Density-matrix bounds for HPSiPH as the Si–P1 bond stretches, (8e, 7o)

The model geometry is C2, with these bond lengths in Å: each Si–P 2.06; P1–H1, P2–H2 1.40. Angles: P1–Si–P2 180°, H1–P1–Si 91°. Dihedral: H1–P1–P2–H2 −92°. From there Si–P1 is set to r = 1.8, 2.06, 2.5, 3, 3.5, 4.1 and 5.1 Å, the pieces moving rigidly. At each point H is the Coulomb Hamiltonian of 8 electrons in the 7 natural orbitals of a singlet CASSCF/def2-SVP solution, with 19 inner orbitals kept full. This finite model is defined by its integrals in double precision, and its lower bounds say nothing about the continuum.

Orbitals at 2.06 Å (main atomic weights):
1: σ(Si–P); P 3p 68%, Si 3p 27%
2: σ(Si–P); P 3p 47%, Si 3s 45%
3: π(Si–P); P 3p 64%, Si 3p 34%
4: π(Si–P); P 3p 63%, Si 3p 35%
5, 6: π*(Si–P); Si 3p 59%, P 3p 37%
7: σ*(Si–P); P 3p 50%, Si 3s 41%

E(r) is H's lowest singlet eigenvalue, in millihartree (mEh) from −971.192 hartree. The correlation energy will mean its depth below the restricted Hartree–Fock solution of H that is reached from Φ, the closed-shell determinant of these orbitals with most weight in that state. How do the lower bounds hold up along this path, and do MP2 or coupled cluster fall below them?

Energy bounds are rounded outwards (lower ones down, upper ones up), and MP2, CCSD and CCSD(T) energies towards E. The bounds' gaps, and the percentages that follow, come from the printed numbers.

⟨H⟩ is linear in the one- and two-electron density matrices (the moments), so its minimum under conditions that every state obeys is a lower bound, here certified in interval arithmetic. The minimizing moments are called the optimum. With annihilators a, occupations n = a†a and their total N, ⟨B†B⟩ ≥ 0 for any linear combination B of monomials aa (D), a†a† (Q) or a†a (G). For aaa (T1) or a†aa (T2), the three-electron terms cancel in ⟨B†B + BB†⟩ ≥ 0. The moments are spin-invariant, and obey the sum rules ⟨X(N − 8)⟩ = ⟨XS_z⟩ = 0 for X = 1 or a†a.

Full CI gives the trial state Ψ, which is numerically exact, so the gaps below are the lower bounds' own slack.
r | natural occupations | weight of Φ | correlation energy | E ≤
1.8 Å | 1.98 1.97 1.96 1.93 0.07 0.05 0.04 | 0.92 | 56.5 | −17.927
2.06 Å | 1.97 1.97 1.92 1.92 0.08 0.08 0.05 | 0.90 | 66.6 | −66.784
2.5 Å | 1.98 1.93 1.91 1.84 0.16 0.10 0.09 | 0.84 | 83.5 | −37.125
3 Å | 1.98 1.90 1.81 1.68 0.30 0.22 0.11 | 0.72 | 75.9 | 13.756
3.5 Å | 1.97 1.89 1.64 1.43 0.52 0.43 0.12 | 0.54 | 59.7 | 41.89
4.1 Å | 1.99 1.94 1.91 1.11 0.89 0.10 0.06 | 0.51 | 62.9 | 41.783
5.1 Å | 1.99 1.94 1.91 1.01 0.99 0.10 0.06 | 0.46 | 65.3 | 41.363

Lower bounds, with each gap as a share of the correlation energy:
r | DQ | DQG | DQG+T1 | DQG+T1+T2
1.8 Å | −151.4 (236%) | −25.65 (14%) | −21.21 (5.8%) | −18.205 (0.49%)
2.06 Å | −232.3 (249%) | −77.91 (17%) | −72.18 (8.1%) | −67.322 (0.81%)
2.5 Å | −277 (287%) | −51.70 (17%) | −44.24 (8.5%) | −38.271 (1.4%)
3 Å | −333 (457%) | −4.75 (24%) | 5.24 (11%) | 11.878 (2.5%)
3.5 Å | −387 (718%) | 21.1 (35%) | 33.14 (15%) | 38.95 (4.9%)
4.1 Å | −447 (777%) | 33.08 (14%) | 39.995 (2.8%) | 41.439 (0.55%)
5.1 Å | −503 (834%) | 34.29 (11%) | 40.159 (1.8%) | 41.171 (0.29%)
mean seconds | 0.2 | 0.4 | 0.7 | 5.4

Next is the DQG optimum, uncertified. An eigenvalue is the least value of a condition's mean square over B with coefficients of norm 1 (– if above −10⁻⁵). At 3.5 Å, 4.1 Å and 5.1 Å another singlet is so close that the optimum may resemble a mixture of states.
r | DQG gap | largest difference from Ψ's occupations | T1 eigenvalue | T2 eigenvalue | gap closed by T1
1.8 Å | 7.723 | 0.015 | −0.0098 | −0.015 | 57%
2.06 Å | 11.126 | 0.021 | −0.014 | −0.024 | 52%
2.5 Å | 14.575 | 0.029 | −0.022 | −0.032 | 51%
3 Å | 18.506 | 0.043 | −0.035 | −0.053 | 54%
3.5 Å | 20.79 | 0.081 | −0.059 | −0.090 | 58%
4.1 Å | 8.703 | 0.045 | −0.030 | −0.046 | 79%
5.1 Å | 7.073 | 0.041 | −0.023 | −0.046 | 83%

At 2.06 Å, Ψ has the leading weights |2222000⟩ 0.897, |2211110⟩ 0.026, |2220200⟩ 0.012 (digits are occupations of that point's natural orbitals, in order). The DQG optimum violates T2, for example on orbitals 2 [σ(Si–P)] and 3, 4 [π(Si–P)]. Take B₁ = a†₃↓a₄↑a₂↑ and B₂ = a†₂↓a₄↑a₃↑ (braces are anticommutators).
rounded mean of | Ψ | DQG
{B₁†, B₁} = n₂↑(1−n₃↓)n₄↑ + (1−n₂↑)n₃↓(1−n₄↑) = n₃↓ − n₂↑n₃↓ + n₂↑n₄↑ − n₃↓n₄↑ | 0.021 | 0.020
{B₂†, B₂} = (1−n₂↓)n₃↑n₄↑ + n₂↓(1−n₃↑)(1−n₄↑) | 0.007 | −0.001
{B₁†, B₂} = −[n₄↑ + (1−n₄↑)]a†₂↑a†₂↓a₃↓a₃↑ = −a†₂↑a†₂↓a₃↓a₃↑ | −0.008 | −0.014
The last column's −0.001 for B₂ is already impossible, and the cross term makes it worse. For B = B₁ + 2B₂, ⟨B†B + BB†⟩ = 0.020 − 4×0.001 − 4×0.014 = −0.040, against 0.017 in Ψ. Alone, this 2×2 block gives E ≥ −77.73, closing 1.6% of the gap.

That optimum also violates T1, for example on orbitals 1 [σ(Si–P)], 3, 4 [π(Si–P)], 6 [π*(Si–P)] and 7 [σ*(Si–P)]. Take B₁ = a₆↑a₃↑a₁↓ and B₂ = a₇↓a₄↑a₃↑.
rounded mean of | Ψ | DQG
{B₁†, B₁} = n₁↓n₃↑n₆↑ + (1−n₁↓)(1−n₃↑)(1−n₆↑) = 1 − n₁↓ − n₃↑ − n₆↑ + n₁↓n₃↑ + n₁↓n₆↑ + n₃↑n₆↑ | 0.0178 | 0.0168
{B₂†, B₂} = n₃↑n₄↑n₇↓ + (1−n₃↑)(1−n₄↑)(1−n₇↓) | 0.0134 | 0.0012
{B₁†, B₂} = −[n₃↑ + (1−n₃↑)]a†₁↓a†₆↑a₇↓a₄↑ = −a†₁↓a†₆↑a₇↓a₄↑ | −0.0084 | −0.0124
In the last column the cross term's size exceeds the Cauchy–Schwarz limit √(0.0168×0.0012) = 0.0045. For B = B₁ + B₂, ⟨B†B + BB†⟩ = 0.0168 + 0.0012 − 2×0.0124 = −0.0068, against 0.0144 in Ψ. Alone, this 2×2 block gives E ≥ −77.81, closing 0.9% of the gap.

At 3.5 Å, where the DQG gap is largest in mEh, Ψ has the leading weights |2222000⟩ 0.542, |2211110⟩ 0.150, |2220200⟩ 0.075. The DQG optimum violates T2, for example on orbitals 2 [π(Si–P2)], 4 [π(Si–P1)] and 7 [π*(Si–P2)]. For B = a†₄↓a₇↑a₂↑, {B†, B} = n₂↑(1−n₄↓)n₇↑ + (1−n₂↑)n₄↓(1−n₇↑) = n₄↓ − n₂↑n₄↓ + n₂↑n₇↑ − n₄↓n₇↑ has the mean 0.004 in Ψ, but −0.029 in that optimum. Alone, this inequality gives E ≥ 21.4, closing 1.4% of the gap.

That optimum also violates T1, for example on orbitals 2 [π(Si–P2)], 4 [π(Si–P1)] and 7 [π*(Si–P2)]. For B = a₇↑a₄↑a₂↑, {B†, B} = n₂↑n₄↑n₇↑ + (1−n₂↑)(1−n₄↑)(1−n₇↑) = 1 − n₂↑ − n₄↑ − n₇↑ + n₂↑n₄↑ + n₂↑n₇↑ + n₄↑n₇↑ has the mean 0.005 in Ψ, but −0.012 in that optimum. Alone, this inequality gains next to nothing.

At 5.1 Å, Ψ has the leading weights |2222000⟩ 0.462, |2220200⟩ 0.457, |2202020⟩ 0.020. The DQG optimum violates T1, for example on orbitals 2 [on Si], 4, 5 [P1 3p] and 6 [π*(Si–P2)]. Take B₁ = a₆↑a₄↑a₂↑ and B₂ = a₆↑a₅↑a₂↑.
rounded mean of | Ψ | DQG
{B₁†, B₁} = n₂↑n₄↑n₆↑ + (1−n₂↑)(1−n₄↑)(1−n₆↑) = 1 − n₂↑ − n₄↑ − n₆↑ + n₂↑n₄↑ + n₂↑n₆↑ + n₄↑n₆↑ | 0.036 | 0.023
{B₂†, B₂} = n₂↑n₅↑n₆↑ + (1−n₂↑)(1−n₅↑)(1−n₆↑) | 0.036 | 0.014
{B₁†, B₂} = [n₂↑n₆↑ − (1−n₂↑)(1−n₆↑)]a†₄↑a₅↑ = −(1 − n₂↑ − n₆↑)a†₄↑a₅↑ | 0.000 | −0.033
In the last column the cross term's size exceeds the Cauchy–Schwarz limit √(0.023×0.014) = 0.018. For B = B₁ + B₂, ⟨B†B + BB†⟩ = 0.023 + 0.014 − 2×0.033 = −0.029, against 0.072 in Ψ. Alone, this 2×2 block gains next to nothing.

MP2, CCSD (iterated from the CISD amplitudes) and CCSD(T) are floating-point values for the same H, on the restricted Hartree–Fock solution that Φ relaxes to. A – means that the method was not run, the reference being too poor, or did not converge.
r | HOMO–LUMO gap (hartree) | MP2 | CCSD | CCSD(T)
1.8 Å | 0.43 | −0.9 | −17.02 | −17.63
2.06 Å | 0.42 | −45.5 | −65.04 | −66.32
2.5 Å | 0.32 | −4.5 | −33.1 | −36.17
3 Å | 0.30 | 62.6 | 21.8 | 17.6
3.5 Å | 0.31 | 80.2 | – | –
4.1 Å | 0.30 | 79.8 | – | –
5.1 Å | 0.30 | 81.8 | – | –
All the values shown lie above the upper bounds, and so above E.

One point's lower bound and another's upper bound enclose E(5.1 Å) − E(2.06 Å), which the trial energies put at 108.147.
conditions | at least | at most | width over that
DQG | 34.29 − (−66.784) = 101.074 | 41.363 − (−77.91) = 119.273 | 17%
DQG+T1 | 40.159 − (−66.784) = 106.943 | 41.363 − (−72.18) = 113.543 | 6.1%
DQG+T1+T2 | 41.171 − (−66.784) = 107.955 | 41.363 − (−67.322) = 108.685 | 0.68%
DQG proves that 2.06 Å is the lowest of these points in this orbital space, whereas DQ cannot rule out 1.8 Å, 2.5 Å, 3 Å, 3.5 Å, 4.1 Å or 5.1 Å.